Ground-state phase diagram of the Ising model on the stacked honeycomb lattice

The infinite stacked honeycomb lattice consists of the integer points (x, y, z) with x − y not divisible by 3, with metric R² = x² + xy + y² + 2z². Each site has a spin σ = ±1, and H = Σ J σᵢσⱼ, counting each pair once, with couplings labelled by symmetry class.

class | R² | example | pairs per site
1 | 1 | (1,0,0) to (0,1,0) | 3/2
2 | 2 | (1,0,0) to (1,0,1) | 1
3 | 3 | (0,1,0) to (1,0,1), Δz = ±1 | 3
4 | 4 | (−1,0,0) to (1,0,0) | 3/2

Bound the ground-state energy per site, E₀, for all real J₁, J₂, J₃ and J₄.

With spatial averages C = ⟨σᵢσⱼ⟩, the energy per site is E = (3/2)J₁C₁ + J₂C₂ + 3J₃C₃ + (3/2)J₄C₄. An inequality that holds in every state of a small cluster can be averaged over all the cluster's symmetry images. That makes it a linear constraint on these moments in any configuration, periodic or not. Below, a, b, c, … are the values on a cluster's sites, in order, and brackets give the classes of their pairs.

On the right triangle a (1,0,0), b (0,1,0), c (1,0,1) [ab in class 1; ac in 2; bc in 3], ⟨(b+c−a)²⟩ = 3 − 2C₁ − 2C₂ + 2C₃ ≥ 1, as the sum is odd, so L₁ = 1 − C₁ − C₂ + C₃ ≥ 0.
On the sites of L₁, (a−b+c)² ≥ 1 gives L₂ = 1 − C₁ + C₂ − C₃ ≥ 0.
On the sites of L₁, (a+b−c)² ≥ 1 gives L₃ = 1 + C₁ − C₂ − C₃ ≥ 0.
On the sites of L₁, (a+b+c)² ≥ 1 gives L₄ = 1 + C₁ + C₂ + C₃ ≥ 0.
On the 4-site cluster a (0,2,0), b (0,1,0), c (1,0,0), d (2,0,0) [ab, bc, cd in 1; da in 4], one of a = b, b = c, c = d, d ≠ a must fail. Their failure rates obey 3(1 − C₁)/2 + (1 + C₄)/2 ≥ 1, or L₅ = 2 − 3C₁ + C₄ ≥ 0.
On a (0,2,0), b (2,0,0), c (1,0,0), d (0,1,0) [bc, cd, da in 1; ab in 4], one of a = b, b ≠ c, c ≠ d, d ≠ a must fail. Their failure rates obey (1 − C₄)/2 + 3(1 + C₁)/2 ≥ 1, or L₆ = 2 + 3C₁ − C₄ ≥ 0.
On a (1,−1,0), b (3,−1,0), c (1,0,0), d (2,0,0), e (−1,1,0), f (0,1,0), g (2,1,0), k (3,1,0), l (0,2,0), m (1,2,0), o (−1,3,0), p (1,3,0), r (1,0,1), s (2,0,1), t (0,1,1), u (2,1,1), v (0,2,1), w (1,2,1), add these lines, whose means follow the arrows:
  −3(ac + bd + cd + cf + dg + ef + fl + gk + gm + lm + lo + mp + rs + rt + su + tv + uw + vw) → −54C₁
  −3(cr + ds + ft + gu + lv + mw) → −18C₂
  3(ar + bs + cs + ct + dr + du + et + fr + fv + gs + gw + ku + lt + lw + mu + mv + ov + pw) → 54C₃
  4(rw + sv + tu) + 3(ab + ae + bk + eo + kp + op) + 2(cm + dl + fg) → 36C₄
Over 2¹⁸ states the least sum is −54, so L₇ = 3 − 3C₁ − C₂ + 3C₃ + 2C₄ ≥ 0.
On the sites of L₇, add:
  −3(ac + bd + cd + cf + dg + ef + fl + gk + gm + lm + lo + mp + rs + rt + su + tv + uw + vw) → −54C₁
  3(cr + ds + ft + gu + lv + mw) → 18C₂
  −3(ar + bs + cs + ct + dr + du + et + fr + fv + gs + gw + ku + lt + lw + mu + mv + ov + pw) → −54C₃
  4(rw + sv + tu) + 3(ab + ae + bk + eo + kp + op) + 2(cm + dl + fg) → 36C₄
Over 2¹⁸ states the least sum is −54, so L₈ = 3 − 3C₁ + C₂ − 3C₃ + 2C₄ ≥ 0.
On the sites of L₇, add:
  3(ac + bd + cd + cf + dg + ef + fl + gk + gm + lm + lo + mp + rs + rt + su + tv + uw + vw) → 54C₁
  −3(cr + ds + ft + gu + lv + mw) → −18C₂
  −3(ar + bs + cs + ct + dr + du + et + fr + fv + gs + gw + ku + lt + lw + mu + mv + ov + pw) → −54C₃
  −2(cm + dl + fg) − 3(ab + ae + bk + eo + kp + op) − 4(rw + sv + tu) → −36C₄
Over 2¹⁸ states the least sum is −54, so L₉ = 3 + 3C₁ − C₂ − 3C₃ − 2C₄ ≥ 0.
On the sites of L₇, add:
  3(ac + bd + cd + cf + dg + ef + fl + gk + gm + lm + lo + mp + rs + rt + su + tv + uw + vw) → 54C₁
  3(cr + ds + ft + gu + lv + mw) → 18C₂
  3(ar + bs + cs + ct + dr + du + et + fr + fv + gs + gw + ku + lt + lw + mu + mv + ov + pw) → 54C₃
  −2(cm + dl + fg) − 3(ab + ae + bk + eo + kp + op) − 4(rw + sv + tu) → −36C₄
Over 2¹⁸ states the least sum is −54, so L₁₀ = 3 + 3C₁ + C₂ + 3C₃ − 2C₄ ≥ 0.

These, with the obvious 1 + C₄ ≥ 0 and 1 − C₄ ≥ 0, enclose a polytope with 8 vertices. As E is linear, its least value at a vertex bounds E₀ from below.

vertex | k with Lₖ = 0 | C₁ | C₂ | C₃ | C₄ | E
I | 1, 2, 3, 5, 8, 9 | 1 | 1 | 1 | 1 | (3J₁ + 2J₂ + 6J₃ + 3J₄)/2
II | 1, 3, 4, 6, 7, 10 | −1 | 1 | −1 | −1 | (2J₂ − 3J₁ − 6J₃ − 3J₄)/2
III | 1, 2, 4, 5, 7, 10 | 1 | −1 | −1 | 1 | (3J₁ − 2J₂ − 6J₃ + 3J₄)/2
IV | 1, 3, 5, 7, 8 | 1/3 | 1 | 1/3 | −1 | (J₁ + 2J₂ + 2J₃ − 3J₄)/2
V | 2, 4, 5, 7, 8 | 1/3 | −1 | −1/3 | −1 | (J₁ − 2J₂ − 2J₃ − 3J₄)/2
VI | 1, 3, 6, 9, 10 | −1/3 | 1 | −1/3 | 1 | (2J₂ + 3J₄ − J₁ − 2J₃)/2
VII | 2, 4, 6, 9, 10 | −1/3 | −1 | 1/3 | 1 | (2J₃ + 3J₄ − J₁ − 2J₂)/2
VIII | 2, 3, 4, 6, 8, 9 | −1 | −1 | 1 | −1 | (6J₃ − 3J₁ − 2J₂ − 3J₄)/2

Periodic structures realize these:
I: σ = +1 everywhere.
II: σ = −1 only where x − y ≡ 2 mod 3 (2-site cell).
III: σ = −1 only where z ≡ 0 mod 2 (4-site cell).
IV: σ = −1 only where x − y ≡ 1, 2 mod 6 (4-site cell).
V: σ = −1 only where x − y + 3z ≡ 1, 2 mod 6 (4-site cell).
VI: σ = −1 only where x + y ≡ 0 mod 2 (4-site cell).
VII: σ = −1 only where x + y + z ≡ 0 mod 2 (4-site cell).
VIII: σ = −1 only where 2x − 2y + 3z ≡ 1, 2 mod 6 (4-site cell).

As all 8 are realized, the bound is always exact. A realized vertex is a ground state wherever no adjacent vertex (in brackets) is lower, for example:
VI: J₁ + 2J₃ ≥ 0 (I), J₁ + 2J₃ + 3J₄ ≤ 0 (II), J₁ ≥ J₂ + J₃ (III), J₃ ≥ J₂ (VII), 4J₃ ≥ J₁ + 2J₂ + 3J₄ (VIII).
VII: J₁ + J₂ + J₃ ≥ 0 (I), 2J₂ ≥ J₁ + 4J₃ + 3J₄ (II), J₁ ≥ 2J₃ (III), J₂ ≥ J₃ (VI), 2J₃ ≥ J₁ + 3J₄ (VIII).
VIII: 3J₁ + 2J₂ + 3J₄ ≥ 0 (I), J₂ ≥ 3J₃ (II), J₁ + J₂ ≥ J₃ (IV), J₁ ≥ 2J₃ (V), J₁ + 2J₂ + 3J₄ ≥ 4J₃ (VI), J₁ + 3J₄ ≥ 2J₃ (VII).

The last table starts from the box in which each moment has its own range, and admits the Lₖ by cluster size. It counts the region's vertices and those that a structure realizes. The searches whose results were kept took 3 s.

inequalities | vertices | realized | relative volume
none | 16 | 4 | 4.50
up to 3 sites | 8 | 4 | 1.50
up to 4 sites | 12 | 8 | 1.22
up to 18 sites | 8 | 8 | 1.00